A wire with seven sharp bends

A hard-walled strip of width 1 has mitred corners. Its centre line comes from infinity, turns 150° left at A, runs 2.5, turns 30° right at B, runs 0.5, turns 45° left at C, runs 3, turns 60° right at D, runs 1, turns 60° right at E, runs 1, turns 30° right at F, runs 3, turns 150° left at G, and goes on for ever. Bound the eigenvalues λₙ of −∇² below the continuum's edge π².

Bounds are rounded outwards (lower ones down, upper ones up), and the sector's radius is rounded down. Gaps and binding energies come from the printed numbers.

A 30° sector of radius 3.863 fits into the outer corner at A, out to the inner corner. The first zero of J₆ is below 9.937, so λ₁ ≤ (9.937/3.863)² ≤ 6.618, which is already below the edge.

Let the two leads start 1/4 beyond the first and last inner corners. Cut each lead off. A hard wall at the cut raises the levels. A Robin wall with the coefficient κ = √(t − ε), where t is that lead's threshold, can only lower any level that lies below the energy ε. With ε at the edge, finite elements (Lehmann–Goerisch from below, Ritz from above) bracket the count:

lead kept, in widths | Robin levels ≥ | hard levels ≤ | count | time
0 | 5.647, 5.648, 9.470, 9.936 | 6.016, 6.018, 9.473, 10.02 | 3 | 0.6 s
1/2 | 5.798, 5.800, 9.471, 9.946 | 5.854, 5.856, 9.473, 9.997 | 3 | 0.8 s
3/2 | 5.820, 5.822, 9.471, 9.932 | 5.830, 5.832, 9.473, 9.982 | 3 | 0.9 s

Putting ε at each level gives the lower bounds below, and trial tails that decay at the rate κ give the upper ones. Binding is the edge minus the upper bound.

n | κ | lower | upper | binding/edge | gap/binding
1 | 2.009 | 5.8231 | 5.8275 | 41.0% | 0.11%
2 | 2.009 | 5.8251 | 5.8295 | 40.9% | 0.11%
3 | 0.6302 | 9.47195 | 9.47224 | 4.03% | 0.073%

So exactly three levels lie below the edge. By the same method, a lone bend has its lowest level in [9.8597, 9.8599] at 30°, [9.8208, 9.8210] at 45°, [9.7195, 9.7199] at 60° and [5.8233, 5.8309] at 150°. So by the upper bounds λ₁ binds 1.00 times as strongly as the sharpest bend alone. The table gives the trial probabilities (uncertified). Levels 1 and 2 are left out, as nearly degenerate.

n | AB | BC | CD | DE | EF | FG | both ends
3 | 0.6% | 0.7% | 32.8% | 33.9% | 22.9% | 8.2% | 0.9%